Free energy of a sixteen-vertex model on the square lattice

Each edge of the infinite square lattice is empty (0) or carries a bond (1). A vertex has Boltzmann weight 2 with no bond, one bond or two bonds in line; 3 with three bonds or four bonds; and is otherwise forbidden. Bound κ = lim Z^(1/N), where Z sums these weights on a rectangle of N vertices, with the outgoing edges free. The free energy per vertex is −kT ln κ.

Bounds are rounded outwards (lower ones down, upper ones up). Gaps and percentages come from the printed numbers.

Let λₙ and μₙ be the growth factors of Z per row on an open strip and on a cylinder, with rows of n vertices. Building Z column by column instead uses a matrix S that is symmetric, because the weights are mirror symmetric. Rayleigh's principle for S, with half of a strip as trial vector, gives κ^(n−m) ≥ λₙ/λₘ for even m < n, and tr Sⁿ gives κⁿ ≤ μₙ for even n (Calkin–Wilf).

Each growth factor is the top eigenvalue of a transfer matrix T, in which a row stands for the n edges that lead to the next. Rows equivalent under spatial symmetry form one class. Entry (i, j) sums the weights of all rows of class j that can follow one of class i. Rows that are forbidden, or that nothing can follow, are left out.

With no vertices a row is one free edge, so λ₀ = 2.
Strip of 1, on 0, 1: T = [8 5; 5 11], so λ₁ = (19 + √109)/2 ≈ 14.720.
Strip of 2, on 00, 01, 11: T = [32 40 13; 20 57 28; 13 56 61] maps (17, 23, 31) to (1867, 2519, 3400), so 2519/23 ≤ λ₂ ≤ 1867/17. Numerically, λ₂ ≈ 109.62.
Cylinder of 2, joined both ways round, on 00, 01, 11: T = [16 20 13; 10 35 13; 13 26 31] has the characteristic factor x³ − 82x² + 1434x − 6597, so μ₂ ≈ 59.898.
Strip of 3, on 000, 001, 010, 011, 101, 111: T = [128 160 80 104 50 35; 80 226 52 147 110 74; 80 104 176 224 35 71; 52 147 112 315 74 155; 50 220 35 148 242 158; 35 148 71 310 158 338] maps (17, 23, 23, 31, 31, 42) to (13940, 18829, 18811, 25410, 25441, 34336), so 34336/42 ≤ λ₃ ≤ 25441/31. Numerically, λ₃ ≈ 818.95.
Cylinder of 3, on 000, 001, 011, 111: T = [64 120 78 35; 40 140 147 35; 26 147 192 80; 35 105 240 170] maps (25, 32, 42, 56) to (10676, 13614, 17898, 23835), so 13614/32 ≤ μ₃ ≤ 10676/25. Numerically, μ₃ ≈ 425.88.
Strip of 4, on 0000, 0001, 0010, 0011, 0101, 0110, 0111, 1001, 1011, 1111: T = [512 640 640 416 400 208 280 200 260 97; 320 904 408 578 570 140 393 440 566 202; 320 408 912 588 580 448 580 130 377 187; 208 578 588 1073 576 284 807 280 812 409; 200 570 580 576 1065 296 819 286 818 400; 208 280 896 568 592 976 1240 97 374 394; 140 393 580 807 819 620 1746 202 809 859; 200 880 260 560 572 97 404 968 1232 424; 130 566 377 812 818 187 809 616 1766 874; 97 404 374 818 800 394 1718 424 1748 1873] maps (17, 23, 23, 31, 31, 31, 42, 31, 42, 57) to (104297, 140976, 140779, 190268, 190317, 190053, 256920, 190607, 257290, 347392), so 347392/57 ≤ λ₄ ≤ 190607/31. Numerically, λ₄ ≈ 6122.9.
Cylinder of 4, on 0000, 0001, 0011, 0101, 0111, 1111: T = [256 640 416 200 280 97; 160 660 588 290 535 97; 104 588 869 296 814 214; 100 580 592 581 826 205; 70 535 814 413 1309 439; 97 388 856 410 1756 943] maps (16, 21, 28, 28, 38, 51) to (50371, 66281, 88478, 88467, 118842, 159969), so 118842/38 ≤ μ₄ ≤ 88478/28. Numerically, μ₄ ≈ 3142.9.

Each eigenvalue lies between a Rayleigh quotient and the largest ratio (Tv)ᵢ/vᵢ of a positive vector (Collatz–Wielandt), and what follows uses those enclosures unrounded, or the exact values. The table skips some odd n, takes the best m, and gives the least gap so far in ln κ over the estimated entropy, Δ ≈ 1.05 per vertex.
n | m | κ ≥ | κ ≤ | gap/Δ | time
1 | 0 | 7.3600 | – | – | <0.01 s
2 | 0 | 7.4035 | 7.7394 | 4.2% | <0.01 s
3 | 2 | 7.4704 | – | 3.4% | <0.01 s
4 | 2 | 7.4735 | 7.4875 | 0.18% | <0.01 s
5 | 4 | 7.4781 | – | 0.12% | <0.01 s
6 | 4 | 7.47834 | 7.47910 | 0.0097% | <0.01 s
8 | 6 | 7.478671 | 7.478717 | 0.00059% | <0.01 s
10 | 8 | 7.4786944 | 7.4786972 | 3.6×10⁻⁵% | 0.02 s
12 | 10 | 7.478695932 | 7.478696107 | 2.2×10⁻⁶% | 0.06 s
13 | 12 | 7.478696032 | – | 9.6×10⁻⁷% | 0.04 s

In ln κ, the row n = 4 lies 0.066% of Δ below the best lower bound and 0.11% above the best upper one, whereas the naive λ₄^(1/4) = 8.846 lies 16% above the upper.

Altogether 7.478696032 ≤ κ ≤ 7.478696107, so 2.0120584495 ≤ ln κ ≤ 2.0120584596. Averaging each vertex weight independently, like Pauling, gives κ ≈ 4 × 29/16 = 7.2500, whose logarithm lies 3.0% of Δ below the lower bound.